Relaxation rate of a facilitated spin chain with a softened constraint

In equilibrium the sites of an infinite chain independently hold 0 or 1, with probabilities 1/3 and 2/3. Site i is redrawn at rate 1 if at least one of the sets {i − 1}, {i + 1} and {i + 2, i + 3} holds only 1's, and at rate 1/20 otherwise. Bound the generator's gap Δ.

All bounds are rounded outwards (lower ones down, upper ones up). The percentage width comes from the printed bounds, as does the percentage after “at least”, which is rounded down.

Minus the generator is H = Σhᵢ, where hᵢ = g(1 − average over site i), and the rate g depends on the context, which is written with a dot for that site. Comparison with independent sites gives Δ ≥ 1/20.

On 2 free sites (in parentheses) between fixed ones, the nonzero blocks of H are
0(00,01,10,11)000 (and 2 more with this spectrum): [[4,−2,−2,0], [−1,41,0,−40], [−1,0,41,−40], [0,−20,−20,40]]/60, characteristic polynomial x(60x − 41)(60x² − 85x + 6), eigenvalues 0, 0.0745, 41/60, 1.34
0(00,01,10,11)011 (and 5 more with this spectrum): [[42,−40,−2,0], [−20,60,0,−40], [−1,0,41,−40], [0,−20,−20,40]]/60, characteristic polynomial x(x − 1)(60x² − 123x + 44), eigenvalues 0, 0.462, 1, 1.59
0(00,01,10,11)110 (and 6 more with this spectrum): [[4,−2,−2,0], [−1,3,0,−2], [−1,0,3,−2], [0,−1,−1,2]]/3, eigenvalues 0, 1 (×2), 2

On 3 free sites, the slowest blocks of H are
0(000,001,010,011,100,101,110,111)000 (and 2 more with this spectrum): [[6,−2,−2,0,−2,0,0,0], [−1,43,0,−40,0,−2,0,0], [−1,0,81,−40,0,0,−40,0], [0,−20,−20,80,0,0,0,−40], [−1,0,0,0,43,−2,−40,0], [0,−1,0,0,−1,42,0,−40], [0,0,−20,0,−20,0,80,−40], [0,0,0,−20,0,−20,−20,60]]/60, eigenvalues 0, 0.102, 0.462, 0.528, 0.908, …
0(000,001,010,011,100,101,110,111)011 (and 3 more with this spectrum): [[44,−40,−2,0,−2,0,0,0], [−20,62,0,−40,0,−2,0,0], [−1,0,81,−40,0,0,−40,0], [0,−20,−20,80,0,0,0,−40], [−1,0,0,0,81,−40,−40,0], [0,−1,0,0,−20,61,0,−40], [0,0,−20,0,−20,0,80,−40], [0,0,0,−20,0,−20,−20,60]]/60, eigenvalues 0, 0.343, 0.767, 1, 1.26, …

Upper bounds. A test function Σₓe^(ikx)uₓ gives Δ ≤ f/S, its Dirichlet form over its variance, per site. Below, [w] is 1 where the string w occurs and 0 elsewhere. For u = [0000] at k = 0, f sums probability × rate × |change|² over one direction of each move that contributes: 000(1→0)000 2/2187 × 1/60 × 16; 000(1→0)001 4/2187 × 1/60 × 9; 000(1→0)010 4/2187 × 1/60 × 4; 000(1→0)011 8/2187 × 1/3 × 4; 000(1→0)1 4/243 × 1/3 × 1; 100(1→0)000 4/2187 × 1/60 × 9; 100(1→0)001 8/2187 × 1/60 × 4; 100(1→0)010 8/2187 × 1/60 × 1; 100(1→0)011 16/2187 × 1/3 × 1; 10(1→0)000 4/729 × 1/60 × 4; 10(1→0)001 8/729 × 1/60 × 1; 1(1→0)000 4/243 × 1/3 × 1. S is the Fourier sum of the covariances at all distances, and both come from unrounded values. The best few distinct bounds from each length of string, with k the best multiple of π/2 or π/3 for each u:
u | mean | covariance at distance 0, 1, … | k | S | f | Δ ≤
[0] | 1/3 | 2/9 | 0 | 2/9 | 305/1458 | 305/324
[00] | 1/9 | 8/81, 2/81 | 0 | 4/27 | 106/729 | 53/54
[11] | 4/9 | 20/81, 8/81 | 0 | 4/9 | 40/81 | 10/9
[000] | 1/27 | 26/729, 8/729, 2/729 | 0 | 46/729 | 421/7290 | 421/460
[101] | 4/27 | 92/729, −16/729, 8/729 | π | 140/729 | 724/3645 | 181/175
[0000] | 1/81 | 80/6561, 26/6561, 8/6561, 2/6561 | 0 | 152/6561 | 658/32805 | 329/380
[00000] | 1/243 | 242/59049, 80/59049, 26/59049, 8/59049, … | 0 | 158/19683 | 0.006959 | 0.867
[000000] | 1/729 | 0.00137, 0.000455, 80/531441, 26/531441, … | 0 | 0.002717 | 0.002411 | 0.888
Optimizing u on 2, 3, 7, 9 sites (2, 4, 64, 256 parameters, 0.6 s) gives Δ ≤ 0.898, 0.821, 0.620, 0.603 at k = 0.

Lower bounds. Let εₘ be the least nonzero level of m consecutive terms with the worst fixed boundary. Terms more than 3 apart commute, so their products are ≥ 0, and ‖h‖ ≤ 1. Squaring the block and adding its translates, as Knabe did, then gives Δ ≥ (mεₘ − 3²)/(m − 3), which no length below makes positive. More flexibly, a semidefinite program makes Σᵢⱼhᵢhⱼ/(m − |i − j|) − γΣhᵢ/m + Y⊗1 − 1⊗Y ≥ 0 on the block, where Y acts on the excited states of m − 1 terms, within each class of strings that they connect. Over all translates Y cancels and only distant products are missing, so H² ≥ γH and Δ ≥ γ.
m | largest matrix | εₘ ≥ | that boundary | unknowns in Y | γ | seconds
4 | 16 | 0.1313 | 0…000 | 448 | 0.225 | 0.2
5 | 32 | 0.1616 | 0…000 | 1920 | 0.292 | 2
6 | 64 | 0.1920 | 0…000 | 7936 | 0.357 | 105
7 | 128 | 0.2218 | 0…000 | – | not run | 0.2
8 | 256 | 0.2477 | 0…000 | – | not run | 1

What mattered at m = 5. Each version of that inequality is limited by a worst block state (uncertified), whose products at distance 0, 1, … add up to about the best γ, in units of its energy. With Y = 0 it has 6, 11, 22, 34, 27% of its energy on successive terms (averaged over degenerate states), whereas Y forces equal shares.
version | % of its energy in the leading contexts | products by distance | γ
Y = 0 | 1·000: 33, 0·000: 30, 1·001: 10, 0·001: 9, the rest: 18 | 0.573, −0.423, 0.025, 0.007, 0.010 | 0.191
no products beyond distance 3 | 0·000: 96, 1·000: 1, 0·100: 1, 0·011: 1, the rest: 1 | 0.087, 0.020, 0.059, 0.059 | 0.225
full | 0·000: 96, 1·000: 1, 0·100: 1, 0·011: 1, the rest: 1 | 0.083, 0.023, 0.060, 0.060, 0.066 | 0.292

So 0.357 ≤ Δ ≤ 0.603, a width of 41% of the upper bound. The level ε₈ ≤ 0.2478, with 6, 7, 9, 11, 15, 17, 19, 16% of its energy on successive terms (averaged over its degenerate states), lies at least 30% below Δ: the ends put it inside the bulk gap.